The transverse-field Ising model on an 8-site fragment of the body-centred cubic lattice, at Γ = 3

With Pauli matrices on 8 sites, H = C − Γ Σ Xᵢ and C = Σ J ZᵢZⱼ over 10 bonds:
J = 2 on 1–4, 1–5, 4–8, 5–8
J = 1 on 1–6, 1–7, 6–8, 7–8
J = −1 on 2–6, 3–7
Bound the lowest energy E₀.

Bounds are rounded outwards (lower ones down, upper ones up), and the values g(b) are rounded down before they are summed. Errors come from the printed bounds.

C is least, −14, in 2 configurations, such as {2…7} down. So −14 − 8×3 = −38 ≤ E₀ ≤ −24, the energy with every X = 1. Give each site half of its bonds' energy, of size at most ½Σ|J|. Xᵢ anticommutes with that, so E₀ ≥ −2×√(3² + 0.5²) − 2×√(3² + 1.5²) − 2×√(3² + 2²) − 2×√(3² + 3²) ≥ −28.488.

No off-diagonal element is positive, so E₀ ≥ min Hψ/ψ over configurations, for any ψ > 0 (Barta). Take ψ = r^(C/2) with r = 0.858. If flipping site i raises C by 2bᵢ, then Hψ/ψ = Σ g(bᵢ) with g(b) = −b/2 − 3×0.858ᵇ, which is at least −4.197 at b = 6, −3.626 at 4, −3.395 at 3, −3.209 at 2, −3.074 at 1, −3 at 0, −2.997 at −1, −3.076 at −2, −3.25 at −3, −3.536 at −4, −4.52 at −6. The worst configuration at each value of C:
C | configurations | down spins of the worst | Hψ/ψ
−14 | 2 | {2…7} | 2g(6) + 2g(4) + 2g(3) + 2g(1) ≥ −28.584
−12 | 4 | {2,4,5,6,7} | 2g(6) + 2g(4) + g(3) + 2g(1) + g(−1) ≥ −28.186
−10 | 6 | {4,5,6,7} | 2g(6) + 2g(4) + 2g(1) + 2g(−1) ≥ −27.788
−8 | 8 | {2…6} | 4g(4) + g(3) + g(1) + g(−1) + g(−3) ≥ −27.22
−6 | 10 | {3,4,5,6} | 4g(4) + g(1) + 2g(−1) + g(−3) ≥ −26.822
−4 | 12 | {2,4,6,7} | g(4) + g(3) + 2g(2) + 2g(1) + g(−1) + g(−4) ≥ −26.12
−2 | 46 | {1} | g(6) + 4g(1) + 2g(0) + g(−6) ≥ −27.013
0 | 80 | {1,2} | g(6) + 2g(1) + 2g(0) + 2g(−1) + g(−6) ≥ −26.859
2 | 46 | {1,2,3} | g(6) + 2g(0) + 4g(−1) + g(−6) ≥ −26.705
4 | 12 | {2,6,7} | g(3) + 2g(1) + g(−1) + 2g(−2) + 2g(−4) ≥ −25.764
6 | 10 | {2,6} | g(3) + 2g(1) + g(−1) + 4g(−4) ≥ −26.684
8 | 8 | {2,3,6} | g(3) + g(1) + g(−1) + g(−3) + 4g(−4) ≥ −26.86
10 | 6 | {} | 2g(1) + 2g(−1) + 2g(−4) + 2g(−6) ≥ −28.254
12 | 4 | {2} | g(1) + 2g(−1) + g(−3) + 2g(−4) + 2g(−6) ≥ −28.43
14 | 2 | {2,3} | 2g(−1) + 2g(−3) + 2g(−4) + 2g(−6) ≥ −28.606
So Barta's bound is E₀ ≥ −28.606.

The eigenvector certifies −26.29164 ≤ E₀ ≤ −26.29163. It has mean X ≈ 0.87, and weight ≈ 0.099 on the 2 minima of C. Optimized Barta and Rayleigh bounds, with sizes counted after symmetry, and errors from that upper end relative to the 2.29163 that it gains below −24:
  log ψ ∝ C (1 parameter): −28.588 (100%) and −26.179 (4.9%)
  a weight per bond (3 parameters): −28.410 (92%) and −26.189 (4.5%)
  + ZᵢZⱼ at distance 2 (8 parameters): −26.731 (19%) and −26.2851 (0.28%)
  + all ZᵢZⱼ (11 parameters): −26.625 (15%) and −26.2864 (0.23%)
  + any function of each bᵢ (15 parameters): −26.385 (4.1%) and −26.2900 (0.071%)
Minimizing ⟨H⟩ subject only to ⟨O†O⟩ ≥ 0 needs no enumeration. It gives −26.514 (9.7%; 37 moments) with O spanned by 1 and single Paulis, −26.514 (9.7%; 56 moments) with bond ZZ too and −26.2939 (0.099%; 202 moments, 0.2 s) with all bond strings.

The two simple lower bounds at other fields, each retuned:
Γ | anticommutation ≥ | r | Barta ≥ | E₀ ≤
0.25 | −14.22 | 0.552 | −14.43 | −14.10
1 | −16.64 | 0.715 | −16.96 | −15.63
10 | −81.53 | 0.9517 | −81.55 | −80.56